The scattering length of the hard sphere with a polarization tail in the s wave, bounded by its Born series

In the continuum in three dimensions, H = −∇² + g v(r) (ħ = 1, mass ½), with v(r) = 1/r⁴ outside a hard core at r = 1, where the wavefunction vanishes. At zero energy and ℓ = 0 the radial function R approaches 1 − a/r. How tightly do N Born terms confine a at g = 250 and g = −9, and what changes with v divided by r²?

Bounds are rounded outwards (lower ones down, upper ones up), as is the limit on the eigenvalues x, but coefficients in formulas go to the nearest. Percentages, except shares of μ, come from the printed numbers.

Expand r R = Σ(−g)ⁿfₙ from the free solution f₀ = r − 1. Later orders are bounded and solve −fₙ₊₁″ = v fₙ with fₙ₊₁(1) = 0. Then a = 1 + m₀g − m₁g² + m₂g³ − …, with mₙ = fₙ₊₁(∞).

v f₀ = 1/r³ − 1/r⁴
f₁ = 1/3 − 1/(2r) + 1/(6r²)
m₀ = 1/3 ≈ 0.3333333
v f₁ = 1/(3r⁴) − 1/(2r⁵) + 1/(6r⁶)
f₂ = 1/45 − 1/(18r²) + 1/(24r³) − 1/(120r⁴)
m₁ = 1/45 ≈ 0.02222222
v f₂ = 1/(45r⁴) − 1/(18r⁶) + 1/(24r⁷) − 1/(120r⁸)
f₃ = 2/945 − 1/(270r²) + 1/(360r⁴) − 1/(720r⁵) + 1/(5040r⁶)
m₂ = 2/945 ≈ 0.002116402
v f₃ = 2/(945r⁴) − 1/(270r⁶) + 1/(360r⁸) − 1/(720r⁹) + 1/(5040r¹⁰)
f₄ = 1/4725 − 1/(2835r²) + 1/(5400r⁴) − 1/(15120r⁶) + 1/(40320r⁷) − 1/(362880r⁸)
m₃ = 1/4725 ≈ 0.0002116402
m₄ = 2/93555, m₅ = 1382/638512875, m₆ = 4/18243225

These are moments of a positive measure μ on the eigenvalues x of the Birman–Schwinger kernel K = √v (−∇²)⁻¹ √v, and a − 1 = ∫ g dμ/(1 + gx). Here Tr K = 1/6 ≈ 0.16667 and Tr K² = 1/90 ≈ 0.011111, which exceeds each x², so 0 < x < 1/9.4. For g > −9.4, Jensen's inequality for dμ shows that 1 + (g/3)/(1 + g/15) is below a for repulsion and above it for attraction. For x dμ it gives a ≤ 1 + g/3 − (g²/45)/(1 + 2g/21). For (1 − 9.4x)dμ, whose mean is (m₁ − 9.4m₂)/(m₀ − 9.4m₁) = 11/588, it gives a ≥ 1 + (5488g/36345)/(1 + 11g/588) + (2209g/12115)/(1 + 5g/47). With m₀m₂ − m₁² = 1/4725, m₀m₃ − m₁m₂ = 1/42525 and m₁m₃ − m₂² = 1/4465125, the two-point Gauss rule sharpens the first formula to 1 + (g/3 + 2g²/135)/(1 + g/9 + g²/945). Decimals are shown rounded, while these formulas, the Born sums and the bounds use unrounded ones. The tables use such rules for N moments, fixing nodes at the ends of the range as needed (Radau, Lobatto), and gaps are relative to a − 1 as found by direct integration.

At g = 250 the series diverges, its radius being below m₀/m₁ ≈ 15.00:
N | Born sum | lower | upper | gap
1 | 84.33 | 4.0 | 84.4 | 543%
2 | −1305 | 5.7 | 34.1 | 192%
3 | 31760 | 9.3 | 28.4 | 129%
4 | −795000 | 11.6 | 24.5 | 87%
5 | 2.008×10⁷ | 12.1 | 18.3 | 42%
6 | −5.083×10⁸ | 14.87 | 18.1 | 22%
7 | 1.287×10¹⁰ | 14.95 | 16.19 | 8.4%
Direct integration (uncertified) gives 15.81, so the upper bound has 67% of the slack at N = 4.

At g = −9 the sector has no bound state, since 9 < 9.4:
N | Born sum | lower | upper | gap
1 | −2.000 | −69.5 | −2.0 | 306%
2 | −3.800 | −44.3 | −6.5 | 171%
3 | −5.343 | −39.2 | −14.6 | 112%
4 | −6.731 | −36.0 | −20.0 | 73%
5 | −7.994 | −29.7 | −20.964 | 40%
6 | −9.144 | −22.5 | −21.0415 | 6.6%
7 | −10.19 | −21.132 | −21.04559 | 0.39%
Direct integration (uncertified) gives −21.04576, so the four-term sum misses by 65% and the Gauss rule by 4.7%.

With v divided by r²:
v f₀ = 1/r⁵ − 1/r⁶
f₁ = 1/30 − 1/(12r³) + 1/(20r⁴)
m₀ = 1/30 ≈ 0.03333333
v f₁ = 1/(30r⁶) − 1/(12r⁹) + 1/(20r¹⁰)
f₂ = 11/12600 − 1/(600r⁴) + 1/(672r⁷) − 1/(1440r⁸)
m₁ = 11/12600 ≈ 0.0008730159
v f₂ = 11/(12600r⁶) − 1/(600r¹⁰) + 1/(672r¹³) − 1/(1440r¹⁴)
f₃ = 211/7722000 − 11/(252000r⁴) + 1/(43200r⁸) − 1/(88704r¹¹) + 1/(224640r¹²)
m₂ = 211/7722000 ≈ 0.00002732453
v f₃ = 211/(7722000r⁶) − 11/(252000r¹⁰) + 1/(43200r¹⁴) − 1/(88704r¹⁷) + 1/(224640r¹⁸)
f₄ = 419/477360000 − 211/(154440000r⁴) + 11/(18144000r⁸) − 1/(6739200r¹²) + 1/(21288960r¹⁵) − 1/(61102080r¹⁶)
m₃ = 419/477360000 ≈ 8.777443×10⁻⁷
Now Tr K = 1/20 = 0.05 and Tr K² = 1/900 ≈ 0.0011111, so 0 < x < 1/29. For g > −29, 1 + 0.0113157g/(1 + 4357g/433290) + 0.0220177g/(1 + g/29) ≤ a ≤ 1 + g/30 − (11g²/12600)/(1 + 1477g/47190). At g = 250 that is 2.37 ≤ a ≤ 3.16, around the integrated 2.688, a gap of 47% instead of 129%. The Gauss rule 1 + (g/30 + 979g²/2891700)/(1 + 1001g/27540 + 0.000132213g²) gives a ≥ 2.607. Numerically, the largest x is 1/30.93 instead of 1/9.870, and its share of μ 78% instead of 61%.